Ground-state phase diagram of the Ising model on the square lattice

The infinite square lattice consists of the integer points (x, y), with metric R² = x² + y². Each site has a spin σ = ±1, and H = Σ J σᵢσⱼ + Σ Y σᵢσⱼσₖσₗ, counting each pair once, with couplings labelled by symmetry class. Y acts on every image of the parallelogram (−1,0), (0,0), (0,1), (1,1) (4 per site).

class | R² | example | pairs per site
1 | 1 | (0,0) to (1,0) | 2
2 | 2 | (0,0) to (1,1) | 2

Bound the ground-state energy per site, E₀, for all real J₁, J₂ and Y.

With spatial averages C = ⟨σᵢσⱼ⟩ and U = ⟨σᵢσⱼσₖσₗ⟩, the energy per site is E = 2J₁C₁ + 2J₂C₂ + 4YU. An inequality that holds in every state of a small cluster can be averaged over all the cluster's symmetry images. That makes it a linear constraint on these moments in any configuration, periodic or not. Below, a, b, c, … are the values on a cluster's sites, in order, and brackets give the classes of their pairs.

On the right triangle a (0,0), b (1,0), c (0,1) [ab, ac in class 1; bc in 2], ⟨(b+c−a)²⟩ = 3 − 4C₁ + 2C₂ ≥ 1, as the sum is odd, so L₁ = 1 − 2C₁ + C₂ ≥ 0.
On the sites of L₁, (a+b+c)² ≥ 1 gives L₂ = 1 + 2C₁ + C₂ ≥ 0.
On the parallelogram a (−1,0), b (0,0), c (0,1), d (1,1), add these lines, whose means follow the arrows:
  −(ab + cd) → −2C₁
  abcd → U
Over 2⁴ states the least sum is −1, so L₃ = 1 − 2C₁ + U ≥ 0.
On the sites of L₃, add:
  −(ac + bd) → −2C₂
  abcd → U
Over 2⁴ states the least sum is −1, so L₄ = 1 − 2C₂ + U ≥ 0.
On the sites of L₃, add:
  ac + bd → 2C₂
  abcd → U
Over 2⁴ states the least sum is −1, so L₅ = 1 + 2C₂ + U ≥ 0.
On the sites of L₃, add:
  ab + cd → 2C₁
  abcd → U
Over 2⁴ states the least sum is −1, so L₆ = 1 + 2C₁ + U ≥ 0.
On a (0,−1), b (−1,0), c (0,0), d (1,0), e (0,1), f (1,1), add:
  −(ac + bc + cd + ce + df + ef) → −6C₁
  2cf + ab + ad + be → 5C₂
  acdf + bcef → 2U
Over 2⁶ states the least sum is −3, so L₇ = 3 − 6C₁ + 5C₂ + 2U ≥ 0.
On the sites of L₇, add:
  ac + bc + cd + ce + df + ef → 6C₁
  2cf + ab + ad + be → 5C₂
  acdf + bcef → 2U
Over 2⁶ states the least sum is −3, so L₈ = 3 + 6C₁ + 5C₂ + 2U ≥ 0.
On a (0,−1), b (1,−1), c (−1,0), d (0,0), e (1,0), f (2,0), g (−1,1), k (0,1), l (1,1), m (2,1), o (0,2), p (1,2), add:
  −2(ab + cg + fm + op) − 3(ad + be + cd + ef + gk + ko + lm + lp) − 4(de + dk + el + kl) → −48C₁
  4(dl + ek) + 2(ac + ae + bd + bf + ck + dg + em + fl + go + kp + lo + mp) → 32C₂
  2(adel + bdek + cdkl + degk + delm + dklp + efkl + eklo) + abcd + abef + acdg + befm + cgko + flmp + gkop + lmop → 24U
Over 2¹² states the least sum is −24, so L₉ = 3 − 6C₁ + 4C₂ + 3U ≥ 0.
On the sites of L₉, add:
  4(de + dk + el + kl) + 3(ad + be + cd + ef + gk + ko + lm + lp) + 2(ab + cg + fm + op) → 48C₁
  4(dl + ek) + 2(ac + ae + bd + bf + ck + dg + em + fl + go + kp + lo + mp) → 32C₂
  2(adel + bdek + cdkl + degk + delm + dklp + efkl + eklo) + abcd + abef + acdg + befm + cgko + flmp + gkop + lmop → 24U
Over 2¹² states the least sum is −24, so L₁₀ = 3 + 6C₁ + 4C₂ + 3U ≥ 0.

These, with the obvious 1 − U ≥ 0, enclose a polytope with 8 vertices. As E is linear, its least value at a vertex bounds E₀ from below.

vertex | k with Lₖ = 0 | C₁ | C₂ | U | E
I | 1, 3, 4 | 1 | 1 | 1 | 2J₁ + 2J₂ + 4Y
II | 1, 2, 5, 7, 8 | 0 | −1 | 1 | 4Y − 2J₂
III | 2, 4, 6 | −1 | 1 | 1 | 2J₂ + 4Y − 2J₁
IV | 1, 3, 7, 9 | 1/2 | 0 | 0 | J₁
V | 3, 4, 5, 6, 9, 10 | 0 | 0 | −1 | −4Y
VI | 2, 6, 8, 10 | −1/2 | 0 | 0 | −J₁
VII | 5, 7, 9 | 1/9 | −1/3 | −1/3 | (2J₁ − 6J₂ − 12Y)/9
VIII | 5, 8, 10 | −1/9 | −1/3 | −1/3 | (−2J₁ − 6J₂ − 12Y)/9

Periodic structures realize these:
I: σ = +1 everywhere.
II: σ = −1 only where y ≡ 0 mod 2 (2-site cell).
III: σ = −1 only where x + y ≡ 0 mod 2 (2-site √2×√2 cell).
IV: σ = −1 only where y ≡ 0, 1 mod 4 (4-site cell).
V: σ = +1 only at (0,0), with periods (2,0), (0,2) (4-site 2×2 cell).
VI: σ = −1 only where 2x + y ≡ 0, 1 mod 4 (4-site cell).
VII: σ = −1 only at (0,0), (2,0), (0,2), (2,2), with periods (3,0), (0,3) (9-site 3×3 cell).
VIII: σ = −1 only at (0,−1), (−1,0), (0,0), (1,1), (2,1), (−1,2), (1,2), (1,3), (0,4), with periods (3,3), (3,−3) (18-site 3√2×3√2 cell).

As all 8 are realized, the bound is always exact. A realized vertex is a ground state wherever no adjacent vertex (in brackets) is lower, for example:
II: J₁ + 2J₂ ≥ 0 (I), 2J₂ ≥ J₁ (III), J₁ + 2J₂ ≥ 4Y (IV), 2J₂ ≥ J₁ + 4Y (VI), J₁ + 6J₂ ≥ 24Y (VII), 6J₂ ≥ J₁ + 24Y (VIII).
III: J₁ ≥ 0 (I), J₁ ≥ 2J₂ (II), J₁ ≥ J₂ + 4Y (V), J₁ ≥ 2J₂ + 4Y (VI).
IV: J₁ + 2J₂ + 4Y ≥ 0 (I), 4Y ≥ J₁ + 2J₂ (II), J₁ + 4Y ≤ 0 (V), 7J₁ + 6J₂ + 12Y ≤ 0 (VII).
V: J₁ + J₂ + 4Y ≥ 0 (I), J₂ + 4Y ≥ J₁ (III), J₁ + 4Y ≥ 0 (IV), 4Y ≥ J₁ (VI), J₁ + 12Y ≥ 3J₂ (VII), 12Y ≥ J₁ + 3J₂ (VIII).
VI: J₁ + 4Y ≥ 2J₂ (II), 2J₂ + 4Y ≥ J₁ (III), J₁ ≥ 4Y (V), 7J₁ ≥ 6J₂ + 12Y (VIII).
VII: 24Y ≥ J₁ + 6J₂ (II), 7J₁ + 6J₂ + 12Y ≥ 0 (IV), 3J₂ ≥ J₁ + 12Y (V).
VIII: J₁ + 24Y ≥ 6J₂ (II), J₁ + 3J₂ ≥ 12Y (V), 6J₂ + 12Y ≥ 7J₁ (VI).

The last table starts from the box in which each moment has its own range, and admits the Lₖ by cluster size. It counts the region's vertices and those that a structure realizes. The searches whose results were kept took 1 s.

inequalities | vertices | realized | relative volume
none | 8 | 2 | 4.70
up to 3 sites | 6 | 3 | 2.35
up to 4 sites | 6 | 4 | 1.04
up to 6 sites | 8 | 6 | 1.01
up to 12 sites | 8 | 8 | 1.00